Comparing four minima of two electrons on charges 1/2, 1/3, 1/3 and 1/3

Two electrons move in the continuum around fixed charges 1/2, 1/3, 1/3 and 1/3. In atomic units Ĥ has their kinetic energy and all Coulomb energies, including C/R among the centres. E(R) is the lowest level of the symmetry named:
(a) X(1), X(2), X(3) and X(4) lie on a line in that order, with spacing R, with charges (1/2, 1/3, 1/3, 1/3): ¹Σ⁺ (totally symmetric) of C∞v
(b) X(1), X(2), X(3) and X(4) lie on a line in that order, with spacing R, with charges (1/3, 1/2, 1/3, 1/3): ¹Σ⁺ (totally symmetric) of C∞v
(c) X(2), X(3) and X(4) form an equilateral triangle, at a distance R from X(1) at its centre, with charges (1/2, 1/3, 1/3, 1/3): ¹A₁′ of D3h
(d) X(1), X(2), X(3) and X(4) form a regular tetrahedron of edge R, with charges (1/2, 1/3, 1/3, 1/3): ¹A₁ of C3v
How do their minima over R compare?

Bounds are rounded outwards (lower ones down, upper ones up). Differences between minima and their percentages come from the printed bounds.

At sizes chosen from an uncertified scan of each curve, correlated Gaussians give upper bounds. Lower bounds come from Bazley's projection of the repulsion, or from Temple's inequality weighted by the inverse kinetic energy, with Bazley's bound on the next level of the same symmetry. Near each minimum:

curve | C | enclosures of E at sizes R
(a) | 2·(1/9)/1 + (1/6)/1 + (1/9)/2 + (1/6)/2 + (1/6)/3 ≈ 0.583 | [−0.3393574, −0.3393469] at 1.677, [−0.33937354, −0.33936419] at 1.7, [−0.33935742, −0.33934750] at 1.718
(b) | (1/9)/1 + 2·(1/6)/1 + (1/9)/2 + (1/6)/2 + (1/9)/3 ≈ 0.620 | [−0.3495323, −0.3495220] at 1.735, [−0.3495527, −0.3495421] at 1.75, [−0.3495338, −0.3495232] at 1.78
(c) | 3·(1/6)/1 + 3·(1/9)/1.732 ≈ 0.692 | [−0.37530113, −0.37529815] at 1.798, [−0.37530708, −0.37530401] at 1.81, [−0.37530266, −0.37529885] at 1.819
(d) | 3·(1/9)/1 + 3·(1/6)/1 ≈ 0.833 | [−0.38986798, −0.38985924] at 2.06, [−0.38987925, −0.38987154] at 2.08, [−0.38986794, −0.38985855] at 2.095

Scaling lengths by R turns R²Ĥ into a kinetic energy plus R times a fixed potential, so R²E is concave and lies above its chords. The chords through those sizes bound the minimum, and chords through further ones, which are not listed, show that E is higher in the rest of the range given. Where that range is open at one end or both, bounds without the electrons' repulsion cover what remains.

curve | sizes solved | range | R at the minimum | minimum | above (d)
(a) | 13 | all R | 1.677 to 1.718 | [−0.3393823, −0.33936419] | [0.05048924, 0.05051951] (±0.030%)
(b) | 13 | all R | 1.735 to 1.78 | [−0.349570, −0.3495421] | [0.04030154, 0.0403416] (±0.050%)
(c) | 13 | all R | 1.798 to 1.819 | [−0.3753088, −0.37530401] | [0.01456274, 0.01457969] (±0.058%)
(d) | 12 | all R | 2.06 to 2.095 | [−0.3898837, −0.38987154] | —

The minima are ordered (d) < (c) < (b) < (a). At R = 2.08, (d) is at least 0.01456274 below each of the others anywhere in its range. Nothing is proved about other shapes.